Ground-space overlaps and the gap of a 5-state chain with a matrix-product ground state

On an infinite chain with the states |0⟩, |1⟩, |2⟩, |3⟩, |4⟩, Ω has amplitudes ⋯A(s₁)A(s₂)⋯, where
A(0) = [[0,0,0], [0,0,0], [1,0,0]]
A(1) = [[0,0,2], [0,0,0], [0,0,0]]
A(2) = [[0,2,0], [0,0,1], [0,0,0]]
A(3) = [[0,0,0], [1,0,0], [0,1,0]]
A(4) = [[2,0,0], [0,1,0], [0,0,1]]
In H = Σhᵢ, each h projects 2 adjacent sites on the kernel of their density matrix in Ω. Bound the bulk gap Δ.

All bounds are rounded outwards (lower ones down, upper ones up). Percentages come from the printed bounds.

The entries of A(s₁)A(s₂) give the 2-site states that occur in Ω:
(1,1): 2|10⟩ + 2|23⟩ + 4|44⟩
(1,2): 2|13⟩ + 2|24⟩ + 4|42⟩
(1,3): 2|14⟩ + 2|22⟩ + 4|41⟩
(2,1): |20⟩ + 2|34⟩ + |43⟩
(2,2): |23⟩ + 2|32⟩ + |44⟩
(2,3): |24⟩ + 2|31⟩ + |42⟩
(3,1): 2|04⟩ + |33⟩ + |40⟩
(3,2): 2|02⟩ + |34⟩ + |43⟩
(3,3): 2|01⟩ + |32⟩ + |44⟩
They span 9 of 25 dimensions. Products of length 2 span all 3×3 matrices and 3 sites have exactly 9 zero-energy states. So on any longer stretch those differ only by their end indices, and Ω is the infinite chain's only one.

Lower bounds. Let εₘ be the least nonzero level of m consecutive terms with open ends. Terms more than 1 apart commute, so their products are ≥ 0, and ‖h‖ ≤ 1. Squaring the block and adding its translates, as Knabe did, then gives Δ ≥ (mεₘ − 1)/(m − 1). Gosset and Mozgunov's weights j(m + 1 − j) on the terms give (25/21)(ε₄ − 1/5) at m = 4. A semidefinite program also finds a γ for which H² − γH splits into positive m-term pieces and positive distant products, so Δ ≥ γ.
m | largest matrix | εₘ ≥ | Knabe | Gosset–Mozgunov | unknowns in the program | γ | seconds
2 | 19 | 0.4546 | none | none | 21 | fails (≈ −0.018) | 0.05
3 | 85 | 0.3293 | none | 0.0406 | 768 | 0.143 | 1
4 | 381 | 0.2717 | 0.0289 | 0.0853 | – | not run | 0.5

The transfer map E(X) = ΣA(s)XA(s)ᵀ is [[4,4,4], [1,1,1], [1,1,1]] on X₁₁,X₂₂,X₃₃, [[2,2], [1,1]] on X₁₂,X₂₃ (likewise transposed) and 2 on X₁₃ (likewise transposed). From x⁴(x − 2)²(x − 3)²(x − 6) = 0 its top eigenvalue is λ = 6, with left eigenvector L = diag(1, 1, 1) and right R = diag(4, 1, 1). The next in modulus is 3, so the correlation length is 1.44.

Inner products of n-site ground states are entries of Eⁿ, here block by block:
E²: [[24,24,24], [6,6,6], [6,6,6]]; [[6,6], [3,3]]; 4
E³: [[144,144,144], [36,36,36], [36,36,36]]; [[18,18], [9,9]]; 8
They fix δ = ‖G_XY G_YZ − G_XYZ‖, where G projects on the zero-energy states of adjacent stretches X, Y, Z. Following Fannes, Nachtergaele and Werner, cover the chain by blocks XY of m terms, s = |X| = |Z| sites apart. Each is at least εₘ(1 − G), and those projectors add up to an operator with gap at least 1 − 2δ. Averaging over the s placements gives Δ ≥ (s/m)εₘ(1 − 2δ):
2+1+2 sites: δ ≤ 0.542, no bound
2+2+2 sites: δ ≤ 0.264, Δ ≥ (2/3)·0.3293·0.472 ≥ 0.103
3+2+3 sites: δ ≤ 0.266, Δ ≥ (3/4)·0.2717·0.468 ≥ 0.0953
Nachtergaele's martingale method instead sorts an excitation by the leftmost site Z at which it leaves the ground space. If YZ has n sites and m terms, X is infinite and δ√n < 1, then Δ ≥ εₘ(1 − δ√n)²/m:
∞+2+1 sites: δ ≤ 0.265, δ√3 ≤ 0.459, Δ ≥ 0.4546·0.541²/2 ≥ 0.0665
∞+3+1 sites: δ ≤ 0.133, δ√4 ≤ 0.266, Δ ≥ 0.3293·0.734²/3 ≥ 0.0591
∞+4+1 sites: δ ≤ 0.0661, δ√5 ≤ 0.148, Δ ≥ 0.2717·0.852²/4 ≥ 0.0493

One site has density matrix [[4,0,0,0,0], [0,4,0,0,0], [0,0,5,0,0], [0,0,0,5,0], [0,0,0,0,18]]/36. A single mode Σₓe^(ikx)(Oₓ − ⟨O⟩)Ω is orthogonal to Ω, so Δ is at most its energy f/S, where f and S are the Fourier sums over all x of ⟨O₀†HOₓ⟩ and of the connected Cₓ = ⟨O₀†Oₓ⟩. The 9 best distinct bounds from the |s⟩⟨t|, with k the best multiple of π/2 or π/3 for each O:
O | ⟨O⟩ | C₀, C₁, C₂ | f | k | S | Δ ≤
|0⟩⟨0| | 1/9 | 8/81, −1/81, 0 | 563/4860 − (2/81) cos k | π | 10/81 | 683/600
|0⟩⟨3| | 0 | 5/36, 0, 1/162 | 79/486 − (23/972) cos k | 0 | 53/324 | 45/53
|0⟩⟨4| | 0 | 1/2, 1/27, 1/81 | 0.5994 − (29/270) cos k | 0 | 11/18 | 0.806
|2⟩⟨1| | 0 | 1/9, 0, 1/162 | 41/360 − (2/81) cos k | 0 | 11/81 | 289/440
|2⟩⟨3| | 0 | 5/36, 1/108, 1/324 | 0.206 − (13/648) cos k | 0 | 1/6 | 1.12
|2⟩⟨4| | 0 | 1/2, 1/24, 1/48 | 0.565 − 0.135 cos k | 0 | 2/3 | 0.645
|4⟩⟨0| | 0 | 1/9, 1/27, 1/81 | 455/3888 + (37/1620) cos k | 0 | 2/9 | 0.630
|4⟩⟨2| | 0 | 5/36, 1/24, 1/48 | 1847/12960 + (31/4320) cos k | 0 | 11/36 | 97/198
|4⟩⟨4| | 1/2 | 1/4, 1/18, 0 | 0.3572 + (541/6480) cos k | 0 | 13/36 | 1.23
Optimizing a plane wave of one tensor that replaces the A's on 1, 2, 3 sites (36, 180, 900 parameters, 6 s) gives Δ ≤ 0.177, 0.171, 0.171 at k = 0.

So 0.143 ≤ Δ ≤ 0.171, a width of 16% of the upper bound. Overlapping blocks reach 60% of the upper bound, and the martingale method 39%.